Using the spin of an open shell in a 2-RDM bound: 6 electrons in 6 orbitals of triplet meta-xylylene with its C5–C6–C7–H14 dihedral at 30°

Triplet meta-xylylene (C₈H₈, SMILES [CH2]c1cccc([CH2])c1, with its heavy atoms numbered from the left), turned about its C6–C7 bond so that the dihedral C5–C6–C7–H14 is 30° (from 180°). Bond lengths in Å: C2–C3, C5–C6 1.43; C6–C8, C2–C8 1.41. We keep 6 electrons in 6 localized ROHF/6-31G orbitals of the triplet, and freeze the other 50. Filled in the mean field: 1 = π(C3–C2–C8), 2 = π(C5–C6–C8). Half filled: 3 = p(C7), 4 = p(C1). Empty: 5 = π*(C5–C6–C8), 6 = π*(C3–C2–C8).

H = Σ h_pq E_pq + ½ Σ (pq|rs)(E_pq E_rs − δ_qr E_ps), where E_pq = a_p†a_q + b_p†b_q, and a and b annihilate up and down electrons. Our bounds are for this finite model, defined by these rounded integrals, with h_pq = h_qp, (pq|rs) = (qp|rs) = (rs|pq) and all others zero. Repulsion integrals under 15 were replaced by their mean field. All energies are in millihartree.
h11 = −1677, h22 = −1680, h33 = −1323, h44 = −1328, h55 = −1284, h66 = −1272, h12 = −78, h13 = 14, h14 = 11, h15 = −45, h16 = 86, h23 = 18, h24 = 15, h25 = 94, h26 = −17, h34 = −1, h35 = 83, h36 = 2, h45 = 1, h46 = 78, h56 = 3
(11|11) = 375, (11|22) = 235, (11|33) = 168, (11|44) = 289, (11|55) = 239, (11|66) = 395, (22|22) = 377, (22|33) = 283, (22|44) = 177, (22|55) = 396, (22|66) = 240, (33|33) = 454, (33|44) = 135, (33|55) = 297, (33|66) = 171, (44|44) = 424, (44|55) = 180, (44|66) = 303, (55|55) = 438, (55|66) = 246, (66|66) = 436
(12|12) = 22, (14|14) = 49, (15|15) = 22, (16|16) = 88, (23|23) = 39, (25|25) = 89, (26|26) = 22, (35|35) = 38, (46|46) = 48, (56|56) = 23
(11|12) = 16, (11|15) = 15, (11|16) = −73, (11|23) = −35, (11|25) = 19, (11|35) = −33, (11|56) = 16, (22|12) = 16, (22|14) = −39, (22|15) = 15, (22|16) = 16, (22|25) = −71, (22|26) = 17, (22|46) = −37, (22|56) = 16, (33|13) = −15, (33|14) = −23, (33|23) = 76, (33|25) = −21, (33|35) = 76, (33|36) = −16, (33|46) = −23, (44|14) = 79, (44|23) = −22, (44|24) = −16, (44|35) = −21, (44|45) = −18, (44|46) = 78, (55|12) = 17, (55|14) = −41, (55|15) = 17, (55|16) = 17, (55|25) = −86, (55|26) = 18, (55|46) = −39, (55|56) = 19, (66|12) = 17, (66|15) = 16, (66|16) = −88, (66|23) = −36, (66|24) = −15, (66|25) = 21, (66|26) = 15, (66|35) = −34, (66|45) = −16, (66|56) = 19
(12|15) = 22, (12|24) = −16, (12|26) = 21, (12|45) = −15, (12|56) = 21, (14|46) = 45, (15|24) = −15, (15|26) = 21, (15|45) = −15, (15|56) = 22, (23|35) = 35, (24|26) = −16, (24|56) = −15, (26|45) = −15, (26|56) = 22, (45|56) = −16

How cheaply can we narrow the window on the energy E of the lowest triplet, and how much comes from its spin alone? The variational 2-RDM (two-electron reduced density matrix) lower bound, or bootstrap, is a semidefinite program. Its unknowns are the one- and two-body moments (expectation values), and it minimizes ⟨H⟩ under conditions that the true state meets. The moments that it finds, the minimizer, need not be those of any state. They can be taken real, and averaged over spin rotations. For an open shell, averaging over rotations makes the program smaller but the bound weaker. We start with the sum rules ⟨N⟩ = 6, ⟨E_pq N⟩ = 6⟨E_pq⟩ and ⟨S²⟩ = 2, and with ⟨O†O⟩ ≥ 0 for every O that removes two electrons (the P condition), adds two (Q) or moves one (G). Our plan from the start is to take the state with Sz = S in place of the average over rotations. In the first step we compare that with some cheap conditions, and then we set a target for the gap. At each later step we try further conditions, going on to larger ones, up to a limit, if none gains much. We shortlist them by their results, and from that list keep the cheapest that meets the target, or else the cheapest that gains at least half as much as the best.

For orbital 1, say, α1 = a1†a1, β1 = b1†b1, α1′ = 1 − α1, n1 = E11, m1 = 2 − n1, q1 = n1 − 1, S1 is its spin, and z1 and s1 project on zero and single occupation. A configuration lists the number of electrons in each orbital. The upper bound comes from a trial state, here the lowest triplet eigenvector, at −5873.175. Its main configurations, with their weights rounded down, are 221100 92.6%, 121101 2.1%, 211110 1.5%, 201120 1.0%, 021102 1.0%, 111111 0.41%. Numbers are computed in floating point unless they are called proved. Proved bounds are rounded outwards. Unproved energies and gains can be off by 1 in their last digit, as we round them so that they add up. Working uses the printed numbers, an expectation value given without working uses the unrounded moments, and a 0 may be a small number rounded.

Step 1. P, Q and G give −5883.668, which leaves a gap of 10.493. We show a few of the moments, rounded, in units of 10⁻⁴. We mostly pick ones that differ a lot from the trial state's, or that a test below depends on.
moment | meaning | trial state | minimizer
z1 | π(C3–C2–C8) empty | 112 | 243
m1m2 | holes in π(C3–C2–C8) times holes in π(C5–C6–C8) | 81 | 463
m1n5 | holes in π(C3–C2–C8) times electrons in π*(C5–C6–C8) | 99 | 475
S1·S3 | spin correlation of π(C3–C2–C8) and p(C7) | 40 | 131
S3·S6 | spin correlation of p(C7) and π*(C3–C2–C8) | 25 | 114
E52² | a pair from π(C5–C6–C8) to π*(C5–C6–C8) | −2088 | −2503
E61² | a pair from π(C3–C2–C8) to π*(C3–C2–C8) | −2029 | −2546
Against the trial state, the minimizer changes the terms of H that move no electrons by +13.77. Among the others, it saves most on moving a pair from π(C3–C2–C8) to π*(C3–C2–C8) (−4.55), then a pair from π(C5–C6–C8) to π*(C5–C6–C8) (−3.69), then an electron from π(C3–C2–C8) to π*(C3–C2–C8) (−2.91).

In this step we search separately for inequalities that involve the total spin, and reserve up to two numbered tests for them, even if other kinds of test promise more. To find the other numbered tests, we scan thousands of simple inequalities at the minimizer, and pick a few that it breaks, favouring short ones with a large estimated gain.

(1) Let T = S3 + S5, the spin of p(C7) and π*(C5–C6–C8), and R = S − T. They must couple to spin 1, so T·S = ½(S² + T² − R²) is 0 if T² = 0, and otherwise has these ranges: T² = ¾, −½ to 1; T² = 2, −1 to 2. So 4 T² − 3 T·S ≥ 0.
⟨T²⟩ = ⟨¾ s3 + ¾ s5 + 2 S3·S5⟩ = ¾(9958) + ¾(176) + 2(−71) = 7458.5
⟨T·R⟩ = ⟨S1·S3 + S2·S3 + S3·S4 + S3·S6 + S1·S5 + S2·S5 + S4·S5 + S5·S6⟩ = 131 + (−47) + 2467 + 114 + (−46) + 39 + 5 + 15 = 2678
With T·S = T² + T·R, ⟨4 T² − 3 T·S⟩ = ⟨T² − 3 T·R⟩ = 7458.5 − 3(2678) = −575.5, which is impossible. The trial state gives 287.

(2) While p(C7) holds one electron, the other orbitals have spin ½ or 3/2, to make 1 in all. Then S3·S = ½(S² + S3² − (S − S3)²) is 1 or −½. So S3·S ≤ s3.
⟨S3·S⟩ = ⟨¾ s3 + S1·S3 + S2·S3 + S3·S4 + S3·S5 + S3·S6⟩ = ¾(9958) + 131 + (−47) + 2467 + (−71) + 114 = 10062.5
⟨s3 − S3·S⟩ = 9958 − 10062.5 = −104.5, which is impossible. The trial state gives 197. Mixing in 104.5/301.5 ≈ 35% of the trial state would repair it, so alone it can close at most that much of the gap.

(3) The spin of p(C7) can couple to π(C3–C2–C8) only while that holds one electron, and S1·S3 is −¾ in a singlet and ¼ in a triplet. So S1·S3 ≤ ¼ s1.
⟨¼ s1 − S1·S3⟩ = ¼(156) − 131 = −92, which is impossible. The trial state gives 37.

Erdahl's T1 condition is ⟨O†O + OO†⟩ ≥ 0 for any sum O of products of three annihilators. The three-body terms cancel. T2 is like T1, but for products of a creator followed by two annihilators. Braces limit O to some orbitals. Three sets in braces give the orbitals for each of O's three factors. Doublet or quartet limits O to that spin. We can ask that a few orbitals have a positive reduced density matrix, with only the electron numbers and spins that the other orbitals can complete. Its higher moments are new unknowns, shared with any other condition on those orbitals.
A condition's cost is its number of Lagrange multipliers: one for an equation or inequality, and r(r + 1)/2 for each spin block with r rows, which makes 2034 for P, Q and G. Its least eigenvalue is that of its matrix at the current minimizer, in the moments' units, with a row for each distinct product of operators. Its gain is the rise in the bound when we add it and solve again. A density matrix has a row for each allowed state. Higher moments are chosen to make the least eigenvalue as large as possible, even where kept conditions share them.
Instead of averaging over rotations, we can take the member |ψ⟩ of the multiplet with Sz = S. Its up and down moments are then separate unknowns, the sum rules say that N↑ − 4, N↓ − 2 and S₊ = Σ a_p†b_p annihilate it, and each block has one change in Sz instead of one spin.
To search for good orbitals for a type of condition, we estimate the gains of many choices, solve with up to three of the most promising, and list the best. Other candidates may just take the orbitals of a numbered test. In all we solve with 15 conditions, and list 10.
condition | cost | least eigenvalue | gain
(2) alone | 1 | – | 0.091
(2) for every choice of orbitals | 6 | – | 0.091
density matrix of {1,3} | 15 | −46 | 0.267
(1) for every choice of orbitals | 15 | – | 0.479
(3) for every choice of orbitals | 30 | – | 0.322
T2 on {1,3} | 39 | −103 | 0.179
T2 on {1,6}†{3,4}{1,3,4,6} | 355 | −145 | 0.897
T1 on {5,6}{1,2,3}{1,2,4,5,6} | 940 | −140 | 4.065
quartet T2 on {1,2,4,5,6} | 1275 | −124 | 1.984
P, Q and G for Sz = S | 5772 | – | 7.627
Taking Sz = S gains most in this table, but we put a low cap on the others' cost. Adding all of T1 instead would gain 7.702 at a cost of 2695. As planned, we take Sz = S from now on, and the gap falls to 2.866. We set a target of 0.2.

Step 2.
moment | meaning | trial state | minimizer
m2n5 | holes in π(C5–C6–C8) times electrons in π*(C5–C6–C8) | 688 | 786
n5n6 | electrons in π*(C5–C6–C8) times electrons in π*(C3–C2–C8) | 76 | 265
α3 − β3 | spin density of p(C7) | 9780 | 9739
α4 − β4 | spin density of p(C1) | 9646 | 9576
E61² | a pair from π(C3–C2–C8) to π*(C3–C2–C8) | −2029 | −2255

The negative eigenvalues of the whole T1 matrix, over spin orbitals, add up to −918 in those units, with most weight on products of the orbitals 156 (7%), 126 (6%), 146 (6%) and 246 (6%). Those of T2 add up to −4115, led by 6†16 (3%), 4†16 (3%), 5†25 (3%) and 1†16 (2%).

(4) This tests the amplitude for moving a pair from π*(C5–C6–C8) to π*(C3–C2–C8) with the T1 operators u = a2a5b5, v = a2b4a6 and w = a2a6b6, writing (u,v) for ⟨u†v + vu†⟩.
(u,u) = ⟨α2α5β5 + α2′α5′β5′⟩ = ⟨α2′ − α2′α5 − α2′β5 + α5β5⟩ = 180 − 171 − 145 + 139 = 3
(v,v) = ⟨α2β4α6 + α2′β4′α6′⟩ = ⟨α2′ − α2′β4 − α2′α6 + β4α6⟩ = 180 − 24 − 65 + 166 = 257
(w,w) = ⟨α2α6β6 + α2′α6′β6′⟩ = ⟨α2′ − α2′α6 − α2′β6 + α6β6⟩ = 180 − 65 − 19 + 140 = 236
(u,v) = ⟨−a5†b5†b4a6⟩ = 35
(u,w) = ⟨a6†b6†b5a5⟩ = 36
(v,w) = ⟨b6†b4α2′ − b6†b4α6⟩ = −3 − (−18) = 15
For O = 8u − v − w, (O,O) = 64(3) + 257 + 236 − 16(35) − 16(36) + 2(15) = −421, which is impossible. The trial state gives 207. So alone it can close at most 421/628 ≈ 67% of the gap.

Spin-resolved P, Q and G count only the part of O|ψ⟩ whose spin equals its Sz = M ≥ 0. With O′ = [S₊, O] and O″ = [S₊, O′], its squared norm is ⟨O†O⟩ − ⟨O′†O′⟩/(2M + 2) + ⟨O″†O″⟩/(2(2M + 2)(2M + 3)).
We solve with 15 conditions, and list 11.
condition | cost | least eigenvalue | gain
(4) alone | 1 | – | 0.025
density matrix of {1,4,6} | 205 | – | 0.428
T2 on {3}†{4,6}{1,2,6} | 302 | −16 | 0.092
density matrices of all pairs | 390 | – | 0.005
T1 on {2,4,5,6} | 620 | −20 | 0.166
T1 on {1,2,4,6} | 620 | −27 | 0.428
density matrices of {1,4,6}, {1,5,6}, {2,4,5} and {2,5,6} | 820 | – | 0.969
spin-resolved P | 906 | −24 | 0.094
spin-resolved Q | 906 | −18 | 0.095
T1 on {1,6}{2,5}{1,4,5,6} | 1002 | −37 | 1.054
spin-resolved G | 3960 | −46 | 0.338
We keep the density matrices of {1,4,6}, {1,5,6}, {2,4,5} and {2,5,6}, and the gap falls to 1.897.

Step 3.
moment | meaning | trial state | minimizer
m1m2 | holes in π(C3–C2–C8) times holes in π(C5–C6–C8) | 81 | 200
q3n6 | excess electrons in p(C7) times electrons in π*(C3–C2–C8) | 0 | 21
α3 − β3 | spin density of p(C7) | 9780 | 9747
α4 − β4 | spin density of p(C1) | 9646 | 9626
E61² | a pair from π(C3–C2–C8) to π*(C3–C2–C8) | −2029 | −2129

The negative eigenvalues of T1 add up to −652, led by 256 (8%), 156 (7%), 126 (6%) and 246 (5%). Those of T2 add up to −2788, led by 5†25 (3%), 1†25 (3%), 6†16 (3%) and 2†25 (2%).

(5) This tests the amplitude for moving an electron from π(C5–C6–C8) to p(C7) with the T2 operators u = b6†a3b3, v = β6a3 and w = b6†b2a3.
(u,u) = ⟨α3β3β6′ + α3′β3′β6⟩ = ⟨β6 + α3β3 − α3β6 − β3β6⟩ = 206 + 21 − 205 − 14 = 8
(v,v) = ⟨α3β6 + α3′β6⟩ = ⟨β6⟩ = 206
(w,w) = ⟨β2α3β6′ + β2′α3′β6⟩ = ⟨α3 − β2′α3 + β2′β6 − α3β6⟩ = 9879 − 236 + 54 − 205 = 9492
(u,v) = ⟨−b6†b3α3⟩ = −24
(u,w) = ⟨−b3†b2α3 + b3†b2β6⟩ = −384 + 9 = −375
(v,w) = ⟨b6†b2α3⟩ = 129
For O = 20u + 2v + w, (O,O) = 400(8) + 4(206) + 9492 + 80(−24) + 40(−375) + 4(129) = −2888, which is impossible. The trial state gives 1501. So alone it can close at most 2888/4389 ≈ 66% of the gap.

T2′ extends T2 by letting each of its two squares add its own single annihilators, on any of the same orbitals, to O.
We solve with 16 conditions, and list 11.
condition | cost | least eigenvalue | gain
(5) alone | 1 | – | 0.011
T2 on {1,2} | 116 | 68 | 0.000
(5) for every choice of orbitals | 120 | – | 0.011
T1 on {6}{1,2,6}{4,5,6} | 292 | −16 | 0.111
T1 on {1,2,5,6} | 620 | −14 | 0.178
T2 on {2,5}†{1,4,6}{1,4,6} | 642 | −21 | 0.174
spin-resolved P | 906 | −25 | 0.034
spin-resolved Q | 906 | −26 | 0.048
T2′ on {2,5}†{1,4}{4,6} | 972 | −21 | 0.151
T1 on {1,6}{2,5}{1,4,5,6} | 1002 | −29 | 0.598
spin-resolved G | 3960 | −80 | 0.223
We keep T1 on {1,6}{2,5}{1,4,5,6}, and the gap falls to 1.299.

Step 4. The unit is now 10⁻⁵.
moment | meaning | trial state | minimizer
m1m2 | holes in π(C3–C2–C8) times holes in π(C5–C6–C8) | 810 | 1686
m1n6 | holes in π(C3–C2–C8) times electrons in π*(C3–C2–C8) | 6994 | 7434
α3 − β3 | spin density of p(C7) | 97795 | 97489
α4 − β4 | spin density of p(C1) | 96462 | 96252
E51E62 | electrons from π(C3–C2–C8) to π*(C5–C6–C8) and from π(C5–C6–C8) to π*(C3–C2–C8) | −11370 | −12285
Against the trial state, the minimizer changes the terms of H that move no electrons by +2.53. Among the others, it saves most on moving two electrons from π(C3–C2–C8) and π(C5–C6–C8) to π*(C5–C6–C8) and π*(C3–C2–C8) (−0.38), then a pair from π(C5–C6–C8) to π*(C5–C6–C8) (−0.38), then a pair from π(C3–C2–C8) to π*(C3–C2–C8) (−0.37).

The negative eigenvalues of T1 add up to −4153, led by 256 (8%), 235 (5%), 136 (5%) and 133 (5%). Those of T2 add up to −16842, led by 1†25 (3%), 5†25 (3%), 2†25 (3%) and 2†16 (2%).

(6) This tests the amplitude for moving two electrons from π(C5–C6–C8) and π*(C5–C6–C8) to π(C3–C2–C8) and π*(C3–C2–C8) with the T1 operators u = a1a6b6, v = a4b4a6, w = a2a5b6 and x = a4b4a5.
(u,u) = ⟨α1α6β6 + α1′α6′β6′⟩ = ⟨α1′ − α1′α6 − α1′β6 + α6β6⟩ = 136
(v,v) = ⟨α4β4α6 + α4′β4′α6′⟩ = ⟨1 − α4 − β4 − α6 + α4β4 + α4α6 + β4α6⟩ = 113
(w,w) = ⟨α2α5β6 + α2′α5′β6′⟩ = ⟨α2′ − α2′α5 − α2′β6 + α5β6⟩ = 390
(x,x) = ⟨α4β4α5 + α4′β4′α5′⟩ = ⟨1 − α4 − β4 − α5 + α4β4 + α4α5 + β4α5⟩ = 292
(u,v) = ⟨−a1†b6†b4a4⟩ = 102
(u,w) = ⟨a1†a6†a5a2⟩ = −185
(u,x) = 0
(v,w) = 0
(v,x) = ⟨−a6†a5 + a6†a5α4 + a6†a5β4⟩ = 81
(w,x) = ⟨−a2†b6†b4a4⟩ = −19
For O = 6u − 5v + 3w + x, (O,O) = 36(136) + 25(113) + 9(390) + 292 − 60(102) + 36(−185) + 12(0) − 30(0) − 10(81) + 6(−19) = −2181, which is impossible. The trial state gives 857.

We solve with 28 conditions, and list 12. From a long list like this one we also drop some at random, but never the best of all.
condition | cost | least eigenvalue | gain
(6) with any coefficients | 10 | −32 | 0.034
density matrices of all pairs | 390 | – | 0.000
T1 on {1,4,5,6} | 620 | −112 | 0.140
spin-resolved P | 906 | −49 | 0.017
spin-resolved Q | 906 | −73 | 0.024
T1 on {1,5}{2,5}{1,2,4,6} | 926 | −91 | 0.160
T1 on {5,6}{1,2,4}{4,5,6} | 926 | −115 | 0.209
T2′ on {4,6}†{2,3}{3,5} | 972 | −59 | 0.012
T2 on {1,4,6}†{2,3,5}{2,3,5} | 1422 | −91 | 0.057
T1 on {1,2,4,5,6} | 2660 | −157 | 0.644
spin-resolved G | 3960 | −417 | 0.116
T1 on {4,5}{1,2,3,4,5}{1,2,3,5,6} | 4432 | −148 | 0.572
We keep T1 on {1,2,4,5,6}, and the gap falls to 0.655.

Step 5. The unit is now 10⁻⁴.
moment | meaning | trial state | minimizer
m1m2 | holes in π(C3–C2–C8) times holes in π(C5–C6–C8) | 81 | 133
m2n6 | holes in π(C5–C6–C8) times electrons in π*(C3–C2–C8) | 94 | 140
α1 − β1 | spin density of π(C3–C2–C8) | 181 | 198
α3 − β3 | spin density of p(C7) | 9780 | 9751
E52 | an electron from π(C5–C6–C8) to π*(C5–C6–C8) | −100 | −99

The negative eigenvalues of T1 add up to −230, led by 256 (7%), 136 (7%), 133 (7%) and 123 (5%). Those of T2 add up to −891, led by 5†25 (4%), 2†25 (3%), 1†25 (3%) and 6†16 (2%).

We solve with 9 conditions, and list 8.
condition | cost | least eigenvalue | gain
density matrix of {2,3,5} | 205 | – | 0.012
density matrices of all pairs | 390 | – | 0.000
spin-resolved P | 906 | −1.2 | 0.008
spin-resolved Q | 906 | −2.1 | 0.007
spin-resolved G | 3960 | −13 | 0.057
T1 on {4,5}{1,2,3,4,5}{1,2,3,5,6} | 4432 | −9.3 | 0.145
T2 on {1,2,3,4,5,6}†{2,3,5}{2,3,5} | 5598 | −12 | 0.061
T1 on {1,2,3}{1,3,5,6}{1,2,3,4,5} | 5930 | −15 | 0.268
We keep T1 on {4,5}{1,2,3,4,5}{1,2,3,5,6}, and the gap falls to 0.510.

Step 6.
moment | meaning | trial state | minimizer
m1m2 | holes in π(C3–C2–C8) times holes in π(C5–C6–C8) | 81 | 118
n5n6 | electrons in π*(C5–C6–C8) times electrons in π*(C3–C2–C8) | 76 | 109
α3 − β3 | spin density of p(C7) | 9780 | 9758
α4 − β4 | spin density of p(C1) | 9646 | 9634
E52 | an electron from π(C5–C6–C8) to π*(C5–C6–C8) | −100 | −97

The negative eigenvalues of T1 add up to −85, led by 136 (8%), 123 (7%), 125 (7%) and 356 (6%). Those of T2 add up to −424, led by 5†25 (5%), 2†25 (4%), 6†16 (3%) and 1†16 (2%).

We solve with 12 conditions, and list 9.
condition | cost | least eigenvalue | gain
density matrix of {2,3,5} | 205 | – | 0.013
T1 on {2,3,5,6} | 620 | −2.0 | 0.017
density matrices of {1,2,3}, {1,2,4}, {1,2,5} and {2,3,5} | 820 | – | 0.027
spin-resolved P | 906 | −0.67 | 0.004
spin-resolved Q | 906 | −0.53 | 0.005
T2 on {2,3,5} | 1422 | −0.26 | 0.000
spin-resolved G | 3960 | −10 | 0.045
all of T1 | 8610 | −9.5 | 0.246
T2 on {1,2,3,5,6}†{1,2,3,5}{1,2,3,5} | 13140 | −5.4 | 0.027
We keep all of T1, and the gap falls to 0.264.

We stop here, at our limit of six steps.

The bound falls short of the target. All three spin-resolved conditions, in place of our additions, would leave 2.455. Leaving out each addition in turn would lose 0.031, 0.000, 0.000, 0.000 and 0.246. For comparison, P, Q and G for Sz = S would leave 0.295 with all of T1 at a cost of 8610, or 0.019 with all of T2′ at a cost of 109632.

For the conditions that we kept, the Lagrange multipliers write H as a constant plus terms with nonnegative expectation values (a sum-of-squares certificate, too long to print). Rounding them and the trial state, checking in exact arithmetic and rounding the result outwards proves −5873.439 ≤ E ≤ −5873.174.
Evaluating the certificate in the trial state shows where the remaining gap is, rounded so as to add up: 0.019 in P, 0.016 in Q, 0.084 in G, 0.027 in the density matrices of {1,4,6}, {1,5,6}, {2,4,5} and {2,5,6} and 0.118 in all of T1. The other conditions have under 0.001 each.